Freezing one spin at a time: a lower bound for an acyclic C₁₃H₁₅ anion in the Hubbard model

The neutral parent is C₁₃H₁₅, with the SMILES [CH2]C(=C)C(=C)C=C(C=C)C(=C)C=C. Its 13 carbons, numbered in that order, have one π orbital each, and the 12 bonds are 1–2–3, 4–5, 6–7–8–9, 10–11, 12–13, 2–4, 4–6, 7–10 and 10–12. The Hamiltonian is H = −t Σ hᵢⱼ + U Σ nᵢ↑nᵢ↓, where hᵢⱼ = Σσ (c†ᵢσ cⱼσ + h.c.) hops along a bond. Here t = 1 and U = 3, so energies are in units of t.

We bound E₀, the lowest energy of this finite lattice model with 14 π electrons, from below using only 13×13 matrices.

Bounds are rounded outwards (lower ones down, upper ones up), unless marked “about”. Gaps and percentages come from the printed numbers.

The Hückel levels are ±2.217, ±1.905, ±1.361, ±1, ±0.691, ±0.356 and 0, so 14 free electrons close a shell below a gap of 0.356. Minimizing the one-body part and the interaction separately gives about −12.06. From above, the best determinant found, which breaks spin symmetry with |n↑ − n↓| up to 0.81, gives −4.744 and a matrix-product state of bond dimension 200 gives E₀ ≤ −6.045, a correlation energy of 1.301.

Every multiplet has a state with seven electrons of each spin. Write H = H↑ + H↓, where H↑ has the up spins' one-body terms and half of the interaction. The down electrons don't move in H↑ (a Falicov–Kimball model), so its minimum is found by freezing them on seven atoms, raising those by 1.5, and filling the lowest seven levels. H↓ has the same minimum. There are 1,716 patterns, in 1,254 symmetry classes, and all were bounded in interval arithmetic in 0.1 s. These are the lowest eight and the highest two. A bond is cut if just one of its ends holds a frozen electron.

frozen on | equivalent patterns | bonds cut | moving electrons there | energy ≥
{2, 4, 5, 6, 8, 10, 13} | 1 | 9 | 2.02 | −3.5928
{2, 5, 6, 8, 10, 12, 13} | 1 | 10 | 2.06 | −3.5629
{2, 5, 6, 7, 8, 10, 13} | 1 | 9 | 2.03 | −3.5611
{2, 4, 7, 9, 10, 11, 12} | 1 | 8 | 2.08 | −3.5220
{2, 5, 6, 8, 10, 11, 12} | 1 | 10 | 2.08 | −3.5101
{2, 4, 7, 8, 9, 11, 12} | 1 | 9 | 2.11 | −3.5022
{2, 4, 5, 6, 8, 11, 12} | 1 | 8 | 2.08 | −3.4920
{2, 4, 5, 6, 8, 10, 12} | 1 | 8 | 2.09 | −3.4903
{1, 2, 3, 5, 8, 9, 11} | 1 | 4 | 2.37 | −2.5578
{1, 2, 3, 4, 5, 6, 11} | 1 | 2 | 2.39 | −2.5292

With {2, 4, 5, 6, 8, 10, 13} frozen, the filled levels are −1.501, −1.026, −0.803, −0.329, −0.183, 0 and 0.249, and the next is 1.585. Before rounding, the filled levels add up to the table's first energy, so E₀ ≥ 2×(−3.5928) = −7.1856. That closes 81% of the distance from −12.06 to the upper bound and leaves 88% of the correlation energy.

Nothing yet makes the frozen and the moving electrons share one density, as the two spins do at Sᶻ = 0 in any multiplet. Adding Σ wᵢ(nᵢ↑ − nᵢ↓) to H↑ and subtracting it from H↓ leaves H unchanged, and keeps the halves mirror images. A moving electron now pays wᵢ and a frozen one −wᵢ. The table gives mean densities per spin and atom for the pattern above, each rounded on its own, and tuned values of w, with w₁ = 0.

equivalent atoms | frozen | moving | trial state | w
1, 3 | 0 | 0.88 | 0.51 | 0
2 | 1 | 0.30 | 0.51 | −0.18
4 | 1 | 0.52 | 0.55 | −0.14
5 | 1 | 0.26 | 0.54 | −0.03
6 | 1 | 0.25 | 0.58 | −0.07
7 | 0 | 0.75 | 0.59 | −0.13
8 | 1 | 0.24 | 0.54 | −0.14
9 | 0 | 0.84 | 0.55 | −0.06
10 | 1 | 0.27 | 0.55 | −0.16
11 | 0 | 0.86 | 0.55 | −0.03
12 | 0 | 0.76 | 0.51 | −0.14
13 | 1 | 0.17 | 0.52 | −0.07

lowest patterns now | bonds cut | filled levels' sum ≥ | Σw over the pattern | energy ≥
{1, 4, 6, 7, 9, 11, 12} | 9 | −3.9157 | −0.57 | −3.3457
{1, 4, 7, 9, 11, 12, 13} | 10 | −3.9135 | −0.57 | −3.3435
{1, 4, 6, 7, 9, 11, 13} | 8 | −3.8428 | −0.5 | −3.3428
{1, 3, 4, 6, 7, 9, 12} | 9 | −3.8819 | −0.54 | −3.3419
{1, 3, 4, 8, 10, 12, 13} | 9 | −3.9919 | −0.65 | −3.3419
{1, 3, 4, 7, 11, 12, 13} | 10 | −3.8493 | −0.51 | −3.3393

So E₀ ≥ 2×(−3.3457) = −6.6914, and the gap shrinks by 43%, to 50% of the correlation energy. For other U and electron numbers N the same steps give:

U | N | a lowest pattern at w = 0 | bonds cut | E₀ ≥ | with tuned w | E₀ ≤ (determinant)
−4 | 14 | {1, 3, 4, 7, 9, 11, 12} | 12 | −35.928 | −35.708 | −33.544
0.5 | 14 | {2, 4, 5, 6, 8, 10, 13} | 9 | −13.403 | −13.244 | −13.125
2 | 14 | {2, 4, 5, 6, 8, 10, 13} | 9 | −9.359 | −8.950 | −7.665
4 | 14 | {2, 4, 5, 6, 8, 10, 13} | 9 | −5.279 | −4.731 | −2.404
8 | 14 | {2, 4, 5, 6, 8, 10, 13} | 9 | 0.869 | 1.439 | 4.011
16 | 14 | {2, 4, 5, 6, 8, 10, 13} | 9 | 10.508 | 10.887 | 13.129
3 | 12 | {1, 3, 7, 9, 11, 12} | 9 | −10.186 | −9.692 | −7.744
3 | 16 | {2, 4, 6, 7, 8, 10, 12, 13} | 5 | −2.657 | −1.659 | 0.094